Density-matrix bounds for BeBH₂ and HOF at infinite separation

A is BeBH₂. The model geometry is planar C2v, with these bond lengths in Å: Be–B 1.79; each B–H 1.21. Angle: H1–B–H2 127°. H_A is its Coulomb Hamiltonian in the natural orbitals of a ²A₁ CASSCF(3,6)/cc-pVDZ solution (C2v labels), with 4 inner orbitals (3 a₁, 1 b₂) kept full. It is counted from the determinant with occupations |210000⟩, at −40.3750 hartree.
1 (a₁): σ(Be–B); B 2p 47%, Be 2s 27%
2 (a₁): on Be; Be 2s 57%, Be 2p 30%
3 (b₁): π(Be–B); B 2p 46%, Be 2p 38%, non-valence 16%
4 (b₂): σ*(B–H); Be 2p 30%, H 1s 20%, non-valence 32%
5 (a₁): σ*(Be–B); Be 2p 55%, Be 2s 13%, non-valence 17%
6 (b₁): π*(Be–B); Be 2p 59%, B 2p 17%, non-valence 24%

B is hypofluorous acid (HOF). The model geometry is Cs, with these bond lengths in Å: O–F 1.40; O–H 0.97. Angle: H–O–F 99°. H_B is its Coulomb Hamiltonian in the natural orbitals of a ¹A′ CASSCF(4,4)/cc-pVDZ solution (Cs labels), with 7 inner orbitals (5 a′, 2 a″) kept full. It is counted from the determinant with occupations |2200⟩, at −174.7439 hartree.
7 (a′): σ(O–H); O 2p 65%, H 1s 28%
8 (a′): σ(O–F); F 2p 56%, O 2p 42%
9 (a′): σ*(O–F); O 2p 50%, F 2p 39%
10 (a′): σ*(O–H); H 1s 60%, O 2p 22%, non-valence 10%

E is the lowest energy, in millihartree (mEh), of H = H_A + H_B with 7 electrons, in any spin and shared in any way between these fixed orbitals. This finite model is defined by its integrals in double precision, and its lower bounds say nothing about the continuum. Does a lower bound for the whole equal the sum of those for the parts?

Energy bounds are rounded outwards (lower ones down, upper ones up). The gaps and percentages that follow come from the printed numbers.

⟨H⟩ is linear in the one- and two-electron density matrices (the moments), so its minimum under conditions that every state obeys is a lower bound, here certified in interval arithmetic. The minimizing moments are called the optimum. With annihilators a, occupations n = a†a and their total N, ⟨Y†Y⟩ ≥ 0 for any linear combination Y of monomials aa (D), a†a† (Q) or a†a (G). For aaa (T1) or a†aa (T2), the three-electron terms cancel in ⟨Y†Y + YY†⟩ ≥ 0. T2′ is ⟨Y†Y + CC†⟩ ≥ 0, where C is of type a†aa and Y adds single annihilators to it.

With 3 electrons, A's lowest doublet has the leading weights |210000⟩ 0.964, |012000⟩ 0.017, |101001⟩ 0.0055, |010200⟩ 0.0054. With 4 electrons, B's lowest singlet has the leading weights |2200⟩ 0.949, |2020⟩ 0.037, |0202⟩ 0.0092, |1111⟩ 0.0032. H conserves N_A, the number of electrons on A, so each part can be bounded alone at each charge, by DQG from below and full CI from above.
N_A | charges | spins of the trial states | E_A in | E_B in | sum in
1 | BeBH₂²⁺ + HOF²⁻ | 1/2, 0 | [999.6, 999.7] | [1277.5, 1277.6] | [2277.1, 2277.3]
2 | BeBH₂⁺ + HOF⁻ | 0, 1/2 | [255.0, 255.1] | [248.8, 250.6] | [503.8, 505.7]
3 | BeBH₂ + HOF | 1/2, 0 | [−32.505, −30.145] | [−84.942, −82.453] | [−117.447, −112.598]
4 | BeBH₂⁻ + HOF⁺ | 0, 1/2 | [44.8, 55.8] | [666.5, 669.6] | [711.3, 725.4]
5 | BeBH₂²⁻ + HOF²⁺ | 1/2, 1 | [467.8, 480.1] | [1995.3, 1995.4] | [2463.1, 2475.5]
By the same method, the other splits lie above 5129. So −117.447 ≤ E ≤ −112.598, and this model's lowest split is BeBH₂ + HOF. T1 and T2′ on each part raise the lower bound to −112.647. The trial energy of BeBH₂⁺ + HOF⁻ is 618.298 mEh higher. This transfer energy is not the real species', since the orbitals were optimized for BeBH₂ + HOF, and favour those charges. The correlation energy, −E, is thus 112.598 mEh.

Now bound all 10 orbitals together, with spin-averaged moments and only ⟨X(N − 7)⟩ = 0 for X = 1 or a†a. The integer cuts are ⟨(N_A − j)(N_A − j − 1)⟩ ≥ 0 for whole j, which hold since no integer lies between j and j + 1. Gaps are to the numerically exact trial energy, −112.598. The last four columns are rounded, uncertified moments of each optimum.
conditions | E ≥ | gap over correlation energy | seconds | ⟨N_A⟩ | its variance | ⟨H_A⟩ | ⟨H_B⟩
DQ | −2288 | 1932% | 0.2 | 3.500 | −8.750 | −1100.0 | −1188.0
DQ, and variance ≥ 0 | −274.4 | 144% | 0.2 | 3.000 | 0.000 | −84.8 | −189.6
DQG | −117.81 | 4.6% | 0.6 | 3.000 | 0.000 | −32.8 | −85.0
DQG+T1 | −114.94 | 2.1% | 1.3 | 3.000 | 0.000 | −32.3 | −82.7
DQG, plus T1 and T2′ on each part | −112.857 | 0.23% | 0.7 | 3.000 | 0.000 | −30.3 | −82.5
DQG+T1+T2′ | −112.647 | 0.044% | 8.7 | 3.000 | 0.000 | −30.2 | −82.5
DQG and integer cuts | −117.81 | 4.6% | 0.6 | 3.000 | 0.000 | −32.8 | −85.0
DQG+T1+T2′ and integer cuts | −112.647 | 0.044% | 6.4 | 3.000 | 0.000 | −30.2 | −82.5

DQ allows a negative variance, which G forbids with Y = N_A − 3.500. Variance ≥ 0 alone brings 93% of G's gain. DQG on the whole is 0.363 mEh (0.32% of the correlation energy) below DQG on the parts. Its occupations are 1.93, 0.98, 0.05, 0.01, 0.01, 0.01, 1.97, 1.92, 0.08, 0.03, against 1.94, 0.99, 0.04, 0.01, 0.01, 0.01, 1.98, 1.92, 0.08, 0.02 in Ψ, the product of the two trial states, each averaged over its spin. The line through A's lower bounds at 3 and 4 electrons passes under those at every other charge, shown or not, so H_A ≥ −32.505 + 77.305(N_A − 3). At ⟨N_A⟩ − 3 = 0.0002 that asks for −32.5, and the optimum's −32.8 breaks it.

The DQG optimum violates T1 across the two parts, for example on orbitals 1 [A: σ(Be–B)], 8 [B: σ(O–F)] and 9 [B: σ*(O–F)]. Take Y₁ = a₈↓a₈↑a₁↑ and Y₂ = a₉↓a₉↑a₁↑ (braces are anticommutators).
rounded mean of | Ψ | DQG
{Y₁†, Y₁} = n₁↑n₈↑n₈↓ + (1−n₁↑)(1−n₈↑)(1−n₈↓) = 1 − n₁↑ − n₈↑ − n₈↓ + n₁↑n₈↑ + n₁↑n₈↓ + n₈↑n₈↓ | 0.929 | 0.989
{Y₂†, Y₂} = n₁↑n₉↑n₉↓ + (1−n₁↑)(1−n₉↑)(1−n₉↓) | 0.067 | 0.008
{Y₁†, Y₂} = [n₁↑ + (1−n₁↑)]a†₈↑a†₈↓a₉↓a₉↑ = a†₈↑a†₈↓a₉↓a₉↑ | −0.191 | −0.194
In the last column the cross term's size exceeds the Cauchy–Schwarz limit √(0.989×0.008) = 0.089. For Y = Y₁ + 4Y₂, ⟨Y†Y + YY†⟩ = 0.989 + 16×0.008 − 8×0.194 = −0.435, against 0.473 in Ψ. Adding this 2×2 block gains next to nothing.